From DQ towards DQG, one inequality at a time: oxalyl fluoride (C₂F₂O₂), (8e, 6o)

The model geometry is planar C2h, with these bond lengths in Å: C1–F1, C2–F2 1.34; C1–O1, C2–O2 1.18; C1–C2 1.53. Angles: F1–C1–C2 110°, O1–C1–C2 128°. Dihedral: F1–C1–C2–F2 180°. H is the Coulomb Hamiltonian of 8 electrons in the 6 natural orbitals of a ¹Ag CASSCF/cc-pVDZ solution, with 19 inner orbitals (10 ag, 9 bu) kept full. This finite model is defined by its integrals in double precision, and its lower bounds say nothing about the continuum.

Orbitals (C2h labels; main atomic weights):
1 (bg): nonbonding π; F 2p 95%
2 (au): π(C–F); F 2p 93%
3 (au): π(C–O, C–C); O 2p 56%, C 2p 41%
4 (bg): π(C–O); O 2p 71%, C 2p 27%
5 (au): π*(C–O); C 2p 52%, O 2p 43%
6 (bg): π*(C–O, C–C); C 2p 65%, O 2p 27%

The determinant Φ with occupations |222200⟩ lies at −424.3561 hartree. E is H's lowest singlet eigenvalue, in millihartree (mEh) from there, and −E will be called the correlation energy. Starting from the DQ lower bound, how much does each short violated inequality of type G buy?

Energy bounds are rounded outwards (lower ones down, upper ones up). The gaps and percentages that follow come from the printed numbers.

⟨H⟩ is linear in the one- and two-electron density matrices (the moments), so its minimum under conditions that every state obeys is a lower bound, here certified in interval arithmetic. The minimizing moments are called the optimum. With annihilators a, occupations n = a†a and their total N, ⟨B†B⟩ ≥ 0 for any linear combination B of monomials aa (D), a†a† (Q) or a†a (G). The moments are spin-invariant, and obey the sum rules ⟨X(N − 8)⟩ = ⟨XS_z⟩ = 0 for X = 1 or a†a.

Full CI (57 ¹Ag functions) gives a state Ψ with the leading weights |222200⟩ 0.930, |221111⟩ 0.032, |222020⟩ 0.016, |220220⟩ 0.011, |222002⟩ 0.0052, |220202⟩ 0.0046 and occupations 2.000, 2.000, 1.935, 1.923, 0.089, 0.054. Ψ proves E ≤ −69.796 and is numerically exact, so a lower bound's gap to that is its own slack. DQ gives E ≥ −82.94, a gap of 19% of the correlation energy, and DQG gives E ≥ −70.086 (0.42%, in 0.2 s). Each step below finds a few monomials that expose a violation in the last optimum, imposes the condition on all their combinations (a small block of its matrix), and minimizes again. Progress is given as a share of the way from DQ to DQG. Moments are uncertified, and those of the DQ optimum include the occupations 1.999, 1.999, 1.940, 1.938, 0.064, 0.060.

Step 1. The optimum violates G on orbitals 5 [π*(C–O)] and 6 [π*(C–O, C–C)]. Take B₁ = a†₆↑a₅↓ and B₂ = a†₅↑a₆↓.
rounded mean of | Ψ | DQ
B₁†B₁ = n₅↓(1−n₆↑) = n₅↓ − n₅↓n₆↑ | 0.027 | −0.004
B₂†B₂ = (1−n₅↑)n₆↓ = n₆↓ − n₅↑n₆↓ | 0.010 | −0.006
B₁†B₂ = a†₅↓a₆↑a†₅↑a₆↓ = −a†₅↑a†₅↓a₆↓a₆↑ | −0.016 | −0.023
The last column's −0.006 for B₂ is already impossible, and the cross term makes it worse. For B = B₁ + B₂, ⟨B†B⟩ = −0.004 − 0.006 − 2×0.023 = −0.056, against 0.005 in Ψ. Then E ≥ −79.32, up by 3.62, and 28% of the way.

Step 2. The optimum violates G on orbitals 3 [π(C–O, C–C)], 4 [π(C–O)], 5 [π*(C–O)] and 6 [π*(C–O, C–C)]. Take B₁ = a†₅↑a₃↑, B₂ = a†₄↑a₆↑ and B₃ = a†₄↓a₆↓.
rounded mean of | Ψ | after step 1
B₁†B₁ = n₃↑(1−n₅↑) = n₃↑ − n₃↑n₅↑ | 0.944 | 0.951
B₂†B₂ = (1−n₄↑)n₆↑ = n₆↑ − n₄↑n₆↑ | 0.015 | 0.026
B₃†B₃ = (1−n₄↓)n₆↓ = n₆↓ − n₄↓n₆↓ | 0.015 | 0.026
B₁†B₂ = a†₃↑a₅↑a†₄↑a₆↑ = a†₃↑a†₄↑a₆↑a₅↑ | 0.007 | 0.157
B₁†B₃ = a†₃↑a₅↑a†₄↓a₆↓ = a†₃↑a†₄↓a₆↓a₅↑ | 0.092 | 0.172
B₂†B₃ = a†₆↑a₄↑a†₄↓a₆↓ = −a†₄↓a†₆↑a₆↓a₄↑ | 0.001 | −0.003
For B = B₁ − 2B₂ − 2B₃, the last column gives ⟨B†B⟩ = 0.951 + 4×0.026 + 4×0.026 − 4×0.157 − 4×0.172 − 8×0.003 = −0.181, against 0.676 in Ψ. Then E ≥ −77.17, up by 2.15, and 45% of the way.

Step 3. The optimum violates G on orbitals 3 [π(C–O, C–C)], 4 [π(C–O)], 5 [π*(C–O)] and 6 [π*(C–O, C–C)]. Take B₁ = a†₆↓a₄↓, B₂ = a†₅↓a₃↓ and B₃ = a†₃↑a₅↑.
rounded mean of | Ψ | after step 2
B₁†B₁ = n₄↓(1−n₆↓) = n₄↓ − n₄↓n₆↓ | 0.949 | 0.963
B₂†B₂ = n₃↓(1−n₅↓) = n₃↓ − n₃↓n₅↓ | 0.944 | 0.961
B₃†B₃ = (1−n₃↑)n₅↑ = n₅↑ − n₃↑n₅↑ | 0.020 | 0.034
B₁†B₂ = a†₄↓a₆↓a†₅↓a₃↓ = −a†₄↓a†₅↓a₆↓a₃↓ | −0.016 | −0.017
B₁†B₃ = a†₄↓a₆↓a†₃↑a₅↑ = a†₃↑a†₄↓a₆↓a₅↑ | 0.092 | 0.142
B₂†B₃ = a†₃↓a₅↓a†₃↑a₅↑ = a†₃↑a†₃↓a₅↓a₅↑ | −0.102 | −0.167
For B = B₁ − B₂ − 5B₃, the last column gives ⟨B†B⟩ = 0.963 + 0.961 + 25×0.034 + 2×0.017 − 10×0.142 − 10×0.167 = −0.282, against 0.485 in Ψ. Then E ≥ −76.87, up by 0.30, and 47% of the way.

Step 4. The optimum violates G on orbitals 5 [π*(C–O)] and 6 [π*(C–O, C–C)]. Take B₁ = a†₆↑a₆↓ and B₂ = a†₅↑a₅↓.
rounded mean of | Ψ | after step 3
B₁†B₁ = (1−n₆↑)n₆↓ = n₆↓ − n₆↑n₆↓ | 0.016 | 0.002
B₂†B₂ = (1−n₅↑)n₅↓ = n₅↓ − n₅↑n₅↓ | 0.016 | 0.002
B₁†B₂ = a†₆↓a₆↑a†₅↑a₅↓ = a†₅↑a†₆↓a₆↑a₅↓ | −0.016 | −0.009
In the last column the cross term's size exceeds the Cauchy–Schwarz limit √(0.002×0.002) = 0.002. For B = B₁ + B₂, ⟨B†B⟩ = 0.002 + 0.002 − 2×0.009 = −0.014, against 0.000 in Ψ. Then E ≥ −76.65, up by 0.22, and 49% of the way.

Step 5. The optimum violates G on orbitals 3 [π(C–O, C–C)], 4 [π(C–O)], 5 [π*(C–O)] and 6 [π*(C–O, C–C)]. Take B₁ = a†₅↑a₃↑, B₂ = a†₅↓a₃↓ and B₃ = a†₄↑a₆↑.
rounded mean of | Ψ | after step 4
B₁†B₁ = n₃↑(1−n₅↑) = n₃↑ − n₃↑n₅↑ | 0.944 | 0.956
B₂†B₂ = n₃↓(1−n₅↓) = n₃↓ − n₃↓n₅↓ | 0.944 | 0.956
B₃†B₃ = (1−n₄↑)n₆↑ = n₆↑ − n₄↑n₆↑ | 0.015 | 0.033
B₁†B₂ = a†₃↑a₅↑a†₅↓a₃↓ = −a†₃↑a†₅↓a₅↑a₃↓ | 0.001 | 0.002
B₁†B₃ = a†₃↑a₅↑a†₄↑a₆↑ = a†₃↑a†₄↑a₆↑a₅↑ | 0.007 | 0.117
B₂†B₃ = a†₃↓a₅↓a†₄↑a₆↑ = a†₃↓a†₄↑a₆↑a₅↓ | 0.092 | 0.147
For B = B₁ + B₂ − 7B₃, the last column gives ⟨B†B⟩ = 0.956 + 0.956 + 49×0.033 + 2×0.002 − 14×0.117 − 14×0.147 = −0.163, against 1.239 in Ψ. Then E ≥ −76.43, up by 0.22, and 51% of the way.

Step 6. The optimum violates G on orbitals 2 [π(C–F)], 5 [π*(C–O)] and 6 [π*(C–O, C–C)]. Take B₁ = a†₆↑a₅↓ and B₂ = a†₂↑a₆↓.
rounded mean of | Ψ | after step 5
B₁†B₁ = n₅↓(1−n₆↑) = n₅↓ − n₅↓n₆↑ | 0.0273 | 0.0128
B₂†B₂ = (1−n₂↑)n₆↓ = n₆↓ − n₂↑n₆↓ | 0.0001 | 0.0005
B₁†B₂ = a†₅↓a₆↑a†₂↑a₆↓ = −a†₂↑a†₅↓a₆↓a₆↑ | 0.0000 | −0.0048
In the last column the cross term's size exceeds the Cauchy–Schwarz limit √(0.0128×0.0005) = 0.0025. For B = B₁ + 2B₂, ⟨B†B⟩ = 0.0128 + 4×0.0005 − 4×0.0048 = −0.0044, against 0.0277 in Ψ. Then E ≥ −76.40, up by 0.03, and 51% of the way.

Step 7. The optimum violates G on orbitals 2 [π(C–F)], 5 [π*(C–O)] and 6 [π*(C–O, C–C)]. Take B₁ = a†₆↑a₅↓, B₂ = a†₅↑a₆↓ and B₃ = a†₂↑a₆↓.
rounded mean of | Ψ | after step 6
B₁†B₁ = n₅↓(1−n₆↑) = n₅↓ − n₅↓n₆↑ | 0.0273 | 0.0135
B₂†B₂ = (1−n₅↑)n₆↓ = n₆↓ − n₅↑n₆↓ | 0.0100 | 0.0045
B₃†B₃ = (1−n₂↑)n₆↓ = n₆↓ − n₂↑n₆↓ | 0.0001 | 0.0006
B₁†B₂ = a†₅↓a₆↑a†₅↑a₆↓ = −a†₅↑a†₅↓a₆↓a₆↑ | −0.0163 | −0.0078
B₁†B₃ = a†₅↓a₆↑a†₂↑a₆↓ = −a†₂↑a†₅↓a₆↓a₆↑ | 0.0000 | −0.0029
B₂†B₃ = −n₆↓a†₂↑a₅↑ | 0.0000 | −0.0011
For B = B₁ + B₂ + B₃, the last column gives ⟨B†B⟩ = 0.0135 + 0.0045 + 0.0006 − 2×0.0078 − 2×0.0029 − 2×0.0011 = −0.0050, against 0.0048 in Ψ. Then E ≥ −76.26, up by 0.14, and 52% of the way.

Step 8. The optimum violates G on orbitals 2 [π(C–F)], 3 [π(C–O, C–C)] and 4 [π(C–O)]. Take B₁ = a†₃↑a₄↓, B₂ = a†₄↑a₃↓ and B₃ = a†₂↑a₄↓.
rounded mean of | Ψ | after step 7
B₁†B₁ = (1−n₃↑)n₄↓ = n₄↓ − n₃↑n₄↓ | 0.0154 | 0.0116
B₂†B₂ = n₃↓(1−n₄↑) = n₃↓ − n₃↓n₄↑ | 0.0218 | 0.0067
B₃†B₃ = (1−n₂↑)n₄↓ = n₄↓ − n₂↑n₄↓ | 0.0002 | 0.0003
B₁†B₂ = a†₄↓a₃↑a†₄↑a₃↓ = −a†₄↑a†₄↓a₃↓a₃↑ | −0.0182 | −0.0090
B₁†B₃ = −n₄↓a†₂↑a₃↑ | −0.0001 | 0.0008
B₂†B₃ = a†₃↓a₄↑a†₂↑a₄↓ = −a†₂↑a†₃↓a₄↓a₄↑ | 0.0001 | 0.0017
For B = B₁ + B₂ − B₃, the last column gives ⟨B†B⟩ = 0.0116 + 0.0067 + 0.0003 − 2×0.0090 − 2×0.0008 − 2×0.0017 = −0.0044, against 0.0010 in Ψ. Then E ≥ −76.22, up by 0.04, and 52% of the way.

Step 9. The optimum violates G on orbitals 1 [nonbonding π], 5 [π*(C–O)] and 6 [π*(C–O, C–C)]. Take B₁ = a†₆↑a₅↓, B₂ = a†₅↑a₆↓ and B₃ = a†₁↑a₅↓.
rounded mean of | Ψ | after step 8
B₁†B₁ = n₅↓(1−n₆↑) = n₅↓ − n₅↓n₆↑ | 0.0273 | 0.0134
B₂†B₂ = (1−n₅↑)n₆↓ = n₆↓ − n₅↑n₆↓ | 0.0100 | 0.0045
B₃†B₃ = (1−n₁↑)n₅↓ = n₅↓ − n₁↑n₅↓ | 0.0001 | 0.0005
B₁†B₂ = a†₅↓a₆↑a†₅↑a₆↓ = −a†₅↑a†₅↓a₆↓a₆↑ | −0.0163 | −0.0077
B₁†B₃ = −n₅↓a†₁↑a₆↑ | 0.0001 | 0.0007
B₂†B₃ = a†₆↓a₅↑a†₁↑a₅↓ = −a†₁↑a†₆↓a₅↓a₅↑ | −0.0001 | 0.0014
For B = B₁ + 2B₂ − 2B₃, the last column gives ⟨B†B⟩ = 0.0134 + 4×0.0045 + 4×0.0005 − 4×0.0077 − 4×0.0007 − 8×0.0014 = −0.0114, against 0.0029 in Ψ. Then E ≥ −76.20, up by 0.02, and 52% of the way.

Step 10. The optimum violates G on orbitals 3 [π(C–O, C–C)], 4 [π(C–O)], 5 [π*(C–O)] and 6 [π*(C–O, C–C)]. Take B₁ = a†₆↑a₃↓, B₂ = a†₅↑a₄↓ and B₃ = a†₄↑a₅↓.
rounded mean of | Ψ | after step 9
B₁†B₁ = n₃↓(1−n₆↑) = n₃↓ − n₃↓n₆↑ | 0.9549 | 0.9534
B₂†B₂ = n₄↓(1−n₅↑) = n₄↓ − n₄↓n₅↑ | 0.9430 | 0.9501
B₃†B₃ = (1−n₄↑)n₅↓ = n₅↓ − n₄↑n₅↓ | 0.0261 | 0.0285
B₁†B₂ = a†₃↓a₆↑a†₅↑a₄↓ = −a†₃↓a†₅↑a₆↑a₄↓ | −0.0181 | −0.0024
B₁†B₃ = a†₃↓a₆↑a†₄↑a₅↓ = −a†₃↓a†₄↑a₆↑a₅↓ | −0.0922 | −0.1407
B₂†B₃ = a†₄↓a₅↑a†₄↑a₅↓ = −a†₄↑a†₄↓a₅↓a₅↑ | 0.1258 | 0.0911
For B = 3B₁ − 2B₂ + 19B₃, the last column gives ⟨B†B⟩ = 9×0.9534 + 4×0.9501 + 361×0.0285 + 12×0.0024 − 114×0.1407 − 76×0.0911 = −0.2651, against 1.9338 in Ψ. Then E ≥ −76.19, up by 0.01, and 53% of the way.

Some later steps, taken in the same way:
step | type | the block's lowest eigenvalue | E ≥ | of the way | gap over −E
15 | G | −0.00052 | −75.89 | 55% | 8.7%
20 | G | −0.000034 | −75.83 | 55% | 8.6%
24 | G | −0.000007 | −75.83 | 55% | 8.6%

At step 10, withdrawing the block of step 1, 2, 3, 4, 5, 6, 7, 8, 9 or 10 would cost under 0.01, under 0.01, 0.25, 0.20, 0.20, under 0.01, 0.16, 0.04, 0.02 or 0.01 mEh. After step 24 the search finds nothing more to add. After step 24, the whole matrix still has an eigenvalue of −0.088 in G.